Anticommuting sets for the transverse-field Ising model on a bow tie

Each site has a spin ½ with Pauli matrices X, Y, Z, and a string is a product of these. Enclose the lowest eigenvalue E₀ of
  (a) H = −3Z₁Z₂ − Z₁Z₃ − Z₂Z₃ − Z₃Z₄ − Z₃Z₅ − 3Z₄Z₅ − 4X₁ − 4X₂ − 4X₃ − 4X₄ − 4X₅
  (b) H = −2Z₁Z₂ − 4Z₁Z₃ − 4Z₂Z₃ − 4Z₃Z₄ − 4Z₃Z₅ − 2Z₄Z₅ − X₁ − X₂ − X₃ − X₄ − X₅

Bounds are rounded outwards (lower ones down, upper ones up). Percentages come from the rounded numbers as printed.

(a) Giving each term its own lowest eigenvalue, E₀ ≥ −30. These terms anticommute:
  Z₁Z₂ with X₁, X₂
  Z₁Z₃ with X₁, X₃
  Z₂Z₃ with X₂, X₃
  Z₃Z₄ with X₃, X₄
  Z₃Z₅ with X₃, X₅
  Z₄Z₅ with X₄, X₅
A sum Σ aP of mutually anticommuting strings squares to Σ a², so it is at least −√(Σ a²). Splitting the terms into such groups,
  −4X₁ − 3Z₁Z₂ ≥ −√(16 + 9) = −5
  −4X₂ − Z₂Z₃ ≥ −√(16 + 1) = −√17
  −4X₃ − Z₁Z₃ ≥ −√(16 + 1) = −√17
  −4X₄ − Z₃Z₄ ≥ −√(16 + 1) = −√17
  −4X₅ − 3Z₄Z₅ ≥ −√(16 + 9) = −5
  −Z₃Z₅ ≥ −1
and E₀ ≥ −11 − 3√17 ≥ −23.3694.

Putting a = ⟨P⟩ gives Σ⟨P⟩² ≤ 1 on any such set. These inequalities can be added with weights, even where the sets overlap. The weighted sets
  2 × {Z₁Z₂, X₁}
  1 × {Z₁Z₂, X₂}
  1 × {Z₁Z₃, X₃}
  1 × {Z₂Z₃, X₂}
  1 × {Z₃Z₄, X₃}
  1 × {Z₃Z₅, X₅}
  2 × {Z₄Z₅, X₄}
  1 × {Z₄Z₅, X₅}
add up to 3⟨Z₁Z₂⟩² + ⟨Z₁Z₃⟩² + ⟨Z₂Z₃⟩² + ⟨Z₃Z₄⟩² + ⟨Z₃Z₅⟩² + 3⟨Z₄Z₅⟩² + 2⟨X₁⟩² + 2⟨X₂⟩² + 2⟨X₃⟩² + 2⟨X₄⟩² + 2⟨X₅⟩² ≤ 10. By Cauchy–Schwarz, with each squared coupling divided by its coefficient in that sum,
  ⟨H⟩² ≤ 10·(9/3 + 1 + 1 + 1 + 1 + 9/3 + 16/2 + 16/2 + 16/2 + 16/2 + 16/2) = 500,
so E₀ ≥ −10√5 ≥ −22.3607.

For an upper bound, take these blocks side by side (unnormalized, with Z = 1 on ↑):
  3|↑↑⟩ + 2|↑↓⟩ + 2|↓↑⟩ + 3|↓↓⟩ on sites 1 and 2, with ⟨X₁⟩ = ⟨X₂⟩ = 12/13, ⟨Z₁⟩ = ⟨Z₂⟩ = 0, ⟨Z₁Z₂⟩ = 5/13
  5|↑↑↑⟩ + 3|↑↑↓⟩ + 3|↑↓↑⟩ + 4|↑↓↓⟩ + 4|↓↑↑⟩ + 3|↓↑↓⟩ + 3|↓↓↑⟩ + 5|↓↓↓⟩ on sites 3, 4 and 5, with ⟨X₃⟩ = 58/59, ⟨Z₃⟩ = 0, ⟨X₄⟩ = ⟨X₅⟩ = 54/59, ⟨Z₃Z₄⟩ = ⟨Z₃Z₅⟩ = 9/59, ⟨Z₄Z₅⟩ = 23/59
A term's mean is the product of its parts' means in the blocks. This gives ⟨H⟩ = −3·(5/13) − 9/59 − 9/59 − 3·(23/59) − 4·(12/13) − 4·(12/13) − 4·(58/59) − 4·(54/59) − 4·(54/59) ≤ −21.2672.

Hence −22.3607 ≤ E₀ ≤ −21.2672, a gap of 5.1% of the trial energy's depth below the spectrum's mean (at 0). Numerically (uncertified) E₀ ≈ −21.4914, so the lower bound has 79% of the slack. In the numerical ground state the sets have Σ⟨P⟩² ≈ 0.98, 0.98, 0.93, 0.88, 0.93, 0.88, 0.98, 0.98. Equality in the bound would need, among other things, ⟨Z₁Z₃⟩ ≈ 0.45, ⟨Z₂Z₃⟩ ≈ 0.45 and ⟨Z₃Z₄⟩ ≈ 0.45, where that state has 0.20, 0.20 and 0.20.

(b) Term by term, E₀ ≥ −25. Grouping the terms,
  −X₁ − 2Z₁Z₂ ≥ −√(1 + 4) = −√5
  −X₂ − 4Z₂Z₃ ≥ −√(1 + 16) = −√17
  −X₃ − 4Z₁Z₃ ≥ −√(1 + 16) = −√17
  −X₄ − 4Z₃Z₄ ≥ −√(1 + 16) = −√17
  −X₅ − 4Z₃Z₅ ≥ −√(1 + 16) = −√17
  −2Z₄Z₅ ≥ −2
and E₀ ≥ −2 − √5 − 4√17 ≥ −20.7285.

The weighted sets
  1 × {Z₁Z₂, X₁}
  1 × {Z₁Z₃, X₁}
  1 × {Z₁Z₃, X₃}
  2 × {Z₂Z₃, X₂}
  1 × {Z₃Z₄, X₃}
  1 × {Z₃Z₄, X₄}
  2 × {Z₃Z₅, X₅}
  1 × {Z₄Z₅, X₄}
add up to ⟨Z₁Z₂⟩² + 2⟨Z₁Z₃⟩² + 2⟨Z₂Z₃⟩² + 2⟨Z₃Z₄⟩² + 2⟨Z₃Z₅⟩² + ⟨Z₄Z₅⟩² + 2⟨X₁⟩² + 2⟨X₂⟩² + 2⟨X₃⟩² + 2⟨X₄⟩² + 2⟨X₅⟩² ≤ 10. By Cauchy–Schwarz,
  ⟨H⟩² ≤ 10·(4 + 16/2 + 16/2 + 16/2 + 16/2 + 4 + 1/2 + 1/2 + 1/2 + 1/2 + 1/2) = 425,
so E₀ ≥ −5√17 ≥ −20.6156.

For an upper bound, take these blocks side by side:
  7|↑↑⟩ + |↑↓⟩ + |↓↑⟩ on sites 1 and 2, with ⟨X₁⟩ = ⟨X₂⟩ = 14/51, ⟨Z₁⟩ = ⟨Z₂⟩ = 49/51, ⟨Z₁Z₂⟩ = 47/51
  7|↑↑↑⟩ + |↑↑↓⟩ + |↑↓↑⟩ on sites 3, 4 and 5, with ⟨X₃⟩ = 0, ⟨Z₃⟩ = 1, ⟨X₄⟩ = ⟨X₅⟩ = 14/51, ⟨Z₃Z₄⟩ = ⟨Z₃Z₅⟩ = 49/51, ⟨Z₄Z₅⟩ = 47/51
This gives ⟨H⟩ = −2·(47/51) − 4·(49/51) − 4·(49/51) − 4·(49/51) − 4·(49/51) − 2·(47/51) − 14/51 − 14/51 − 14/51 − 14/51 = −1028/51 ≤ −20.1568.

Hence −20.6156 ≤ E₀ ≤ −20.1568, a gap of 2.3% of the trial energy's depth below the spectrum's mean (at 0). Numerically E₀ ≈ −20.3652, so the lower bound has 55% of the slack. In the ground state the sets have Σ⟨P⟩² ≈ 0.97, 1.00, 0.97, 1.00, 0.97, 1.00, 1.00, 0.97. Equality in the bound would need, among other things, ⟨X₃⟩ ≈ 0.24, ⟨X₁⟩ ≈ 0.24 and ⟨X₂⟩ ≈ 0.24, where that state has 0.06, 0.17 and 0.17.